Exactly solvable pieces for the spin-2 Heisenberg model on the deltoidal trihexagonal lattice with centred squares, J = (1/4, 3/4, −3/4, 1, 1/2)

Spins 2 sit on the infinite deltoidal trihexagonal lattice with centred squares. Its 2D cell has twelve sites (A, B1 to B3, C1, C2, D1 to D6), and B1(−1,1) is B1 shifted by (−1,1) cells. Each cell's 36 bonds form five symmetry classes:
class 1, J₁ = 1/4: A–B1, A–B1(−1,1), A–B2, A–B2(0,1), A–B3, A–B3(−1,0) (making a connected net)
class 2, J₂ = 3/4: B1–C1, B1–C2, B2–C1, B2–C2(−1,0), B3–C1(0,1), B3–C2 (making a connected net)
class 3, J₃ = −3/4: B1–D1, B1–D2, B1–D3, B1–D5, B2–D1, B2–D2(−1,0), B2–D4(−1,0), B2–D6(0,−1), B3–D3(0,1), B3–D4, B3–D5, B3–D6 (spokes, making a connected net)
class 4, J₄ = 1: C1–D1, C1–D3, C1–D6(0,−1), C2–D2, C2–D4, C2–D5 (spokes, making three-arm stars)
class 5, J₅ = 1/2: A–D1, A–D2(−1,1), A–D3(−1,1), A–D4(−1,0), A–D5, A–D6 (spokes, making six-arm stars)
H = Σ J Sᵢ·Sⱼ counts each bond once, with ħ = 1. Bound the ground-state energy per site, e.

Decimal bounds are rounded outwards (lower ones down, upper ones up). Gaps and percentages come from the printed numbers.

Let cₖ be the mean of ⟨S·S⟩ over class k. The classes have 1/2, 1/2, 1, 1/2 and 1/2 bonds per site, so e = (1/8)c₁ + (3/8)c₂ − (3/4)c₃ + (1/2)c₄ + (1/4)c₅. An operator inequality on a small piece, averaged over its symmetry copies, constrains c₁, c₂, c₃, c₄ and c₅ in any state. Minimizing e under such constraints gives a lower bound. A piece's sites are numbered as listed, and a sum of spins shares its letter with its quantum number.

Single bonds allow −6 ≤ c₁, c₂, c₃, c₄, c₅ ≤ 4, so e ≥ −21/2, with the optimum c = (−6, −6, 4, −6, −6).

Stars.
(a) On the four-arm star {C1, B1, D1, D3, D6(0,−1)}, K = S₂+S₃+S₄+S₅ and T = S₁+K give S₁·K = (1/2)T(T+1) − (1/2)K(K+1) − 3, with minimum −18 at (K, T) = (8, 6) (next −16 at (7, 5), then −14 at (6, 4)). Its bonds 1–2 (class 2) and 1–3, 1–4, 1–5 (class 4) give c₂ + 3c₄ ≥ −18, which the last optimum's −24 violates.
(b) On the six-arm star {A, D1, D5, D6, D4(−1,0), D2(−1,1), D3(−1,1)}, K = S₂+…+S₇ and T = S₁+K give S₁·K = (1/2)T(T+1) − (1/2)K(K+1) − 3, with minimum −26 at (K, T) = (12, 10) (next −24 at (11, 9), then −22 at (10, 8)). Its six bonds of class 5 give 6c₅ ≥ −26, which the last optimum's −36 violates.
(c) The six-arm star {C1, B1, B2, D1, D3, B3(0,−1), D6(0,−1)} has the levels of (b). Its bonds 1–2, 1–3, 1–6 (class 2) and 1–4, 1–5, 1–7 (class 4) give 3c₂ + 3c₄ ≥ −26, which the last optimum's −36 violates.
(d) On the twelve-arm star {A, B1, B2, B3, D1, D5, D6, B2(0,1), B3(−1,0), D4(−1,0), B1(−1,1), D2(−1,1), D3(−1,1)}, K = S₂+…+S₁₃ and T = S₁+K give S₁·K = (1/2)T(T+1) − (1/2)K(K+1) − 3, with minimum −50 at (K, T) = (24, 22) (next −48 at (23, 21), then −46 at (22, 20)). Its six class-1 and six class-5 bonds give 6c₁ + 6c₅ ≥ −50, which the last optimum's −72 violates.
By c₃ ≤ 4, (a), (b), (c) and (d), e = (3/4)(−c₃) + (1/16)(c₂ + 3c₄) + (1/48)(6c₅) + (5/48)(3c₂ + 3c₄) + (1/48)(6c₁ + 6c₅) ≥ −3 − 9/8 − 13/24 − 65/24 − 25/24 = −101/12, now at c = (−4, −4, 4, −14/3, −13/3).

Simplices gain nothing, as c = (−4, −4, 4, −14/3, −13/3) still satisfies both inequalities kept for these pieces: c₁ + c₃ + c₅ ≥ −9, from equal weights on the triangle {A, B2, D1}; and c₂ + c₃ + c₄ ≥ −9, from equal weights on the triangle {B2, C1, D1}.

Complete multipartite pieces.
(e) On the square {A, C1, B1, D1} (opposite corners first), K = S₁+S₂, L = S₃+S₄ and T = K+L give K·L = (1/2)T(T+1) − (1/2)L(L+1) − (1/2)K(K+1), with minimum −20 at (K, L, T) = (4, 4, 0) (next −19 at (4, 4, 1)). Its bonds 1–3 (class 1), 2–3 (class 2), 2–4 (class 4) and 1–4 (class 5) give c₁ + c₂ + c₄ + c₅ ≥ −20, which the last optimum's −17 satisfies.
They gain nothing, as c = (−4, −4, 4, −14/3, −13/3) still satisfies all 8 inequalities kept for these pieces. The others aren't listed here.

Pieces with weighted inner bonds gain nothing, as c = (−4, −4, 4, −14/3, −13/3) still satisfies all 485 inequalities kept for these pieces, which aren't listed here.

Trial states give upper bounds.
Put B1, B2, B3, D1, D2, D3, D4, D5 and D6 down and A, C1 and C2 up in every cell. Then 6 of 6, 6 of 6, 0 of 12, 6 of 6 and 6 of 6 bonds are antiparallel, so c = (−4, −4, 4, −4, −4) and e ≤ −8.
On each antiparallel bond of class 2, 4 or 5, with i up and j down, now apply exp(−2iθ SˣᵢSʸⱼ), and write s = sin θ, u = cos θ. These gates commute, and a partner of spin S shortens a site's mean spin by u^(2S). Summing 2S over a site's partners gives m = 24 (A, C1, C2) and 8 (B1, B2, B3, D1, D2, D3, D4, D5, D6). With g = uᵐ⁻¹, a gated bond's ⟨S·S⟩ is multiplied by gᵢgⱼ + s(gᵢ + gⱼ), and any other's by u^(2S) for each partner that its ends don't share:
  c₁ = −4u³²
  c₂ = −4u³⁰ − 4su⁷ − 4su²³
  c₃ = 4u⁸
  c₄ = −4u³⁰ − 4su⁷ − 4su²³
  c₅ = −4u³⁰ − 4su⁷ − 4su²³
At s = 0.05, c ≈ (−3.8430, −4.2452, 3.9601, −4.2452, −4.2452) and e ≤ −8.2263.

Each row keeps the pieces above it, except in the last column. Gaps run from the exact fractions above to the −8.2263 of the gated state, relative to its magnitude.
pieces added | inequalities kept for these pieces (the strongest for each left side) | e ≥ | gap | e ≥ from these and single bonds
single bonds | 10 | −10.5000 | 28% | −10.5000
stars | 37 | −8.4167 | 2.3% | −8.4167
simplices | 2 | −8.4167 | 2.3% | −10.5000
complete multipartite pieces | 8 | −8.4167 | 2.3% | −10.0000
pieces with weighted inner bonds | 485 | −8.4167 | 2.3% | −8.5209
The last column also rests on:
  6c₁ + c₃ + 2c₅ ≥ −32, from weights 2 (1–2, 1–3, 1–4, 1–5) and 1 (4–5) on the 5-site piece {A, B1, B3, B2, D1}
  2c₁ + c₃ + 6c₅ ≥ −32, from weights 2 (1–2, 1–3, 1–4, 1–5) and 1 (4–5) on the 5-site piece {A, D1, D6, B1, D5}
  2c₂ + c₃ + 6c₄ ≥ −32, from weights 2 (1–2, 1–3, 1–4, 1–5) and 1 (4–5) on the 5-site piece {C1, D1, D6(0,−1), B1, D3}
  6c₂ + 3c₃ + 6c₄ ≥ −40, from weights 2 (1–2, 1–3, 1–4, 1–5, 1–6, 1–7) and 1 (2–3, 4–5, 6–7) on the three-triangle windmill {C1, B1, D1, B2, D6(0,−1), D3, B3(0,−1)}
  for complete multipartite pieces, e = (1/4)c₂ + (3/4)(−c₃) + (3/8)c₄ + (1/8)c₅ + (1/8)(c₁ + c₂ + c₄ + c₅) ≥ −3/2 − 3 − 9/4 − 3/4 − 5/2 = −10
  for pieces with weighted inner bonds, e = (63/64)(−c₃) + (1/128)(6c₁ + c₃ + 2c₅) + (5/128)(2c₁ + c₃ + 6c₅) + (1/32)(2c₂ + c₃ + 6c₄) + (5/96)(6c₂ + 3c₃ + 6c₄) ≥ −63/16 − 1/4 − 5/4 − 1 − 25/12 = −409/48
Of the inequalities kept in all rows together, 521 aren't printed above, as no bound in the table needs them.

So −8.4167 ≤ e ≤ −8.2263. The gated state leaves slack 0.0399 in c₃ ≤ 4, 1.0192 in (a), 0.5288 in (b), 0.5288 in (c) and 1.4708 in (d). Multiplied by 3/4, 1/16, 1/48, 5/48 and 1/48, that is 16%, 33%, 6%, 29% and 16% of the gap of 0.1904. With e ≤ −8.2263, single bonds and the lettered inequalities force −5.523 ≤ c₁ ≤ −2.477; −5.523 ≤ c₂ ≤ −3.086; c₃ ≥ 3.746; −4.972 ≤ c₄ ≤ −3.143; −4.334 ≤ c₅ ≤ −2.810.

Varying J₅ alone also uses:
  6c₁ ≥ −26, from equal weights on the six-arm star {A, B1, B2, B3, B2(0,1), B3(−1,0), B1(−1,1)}
The bound is then a broken line:
J₅ | optimal c | e ≥
0 to 1/4 | (−13/3, −4, 4, −14/3, −4) | −59/8 − 2J₅
1/4 to 2 | (−4, −4, 4, −14/3, −13/3) | −22/3 − (13/6)J₅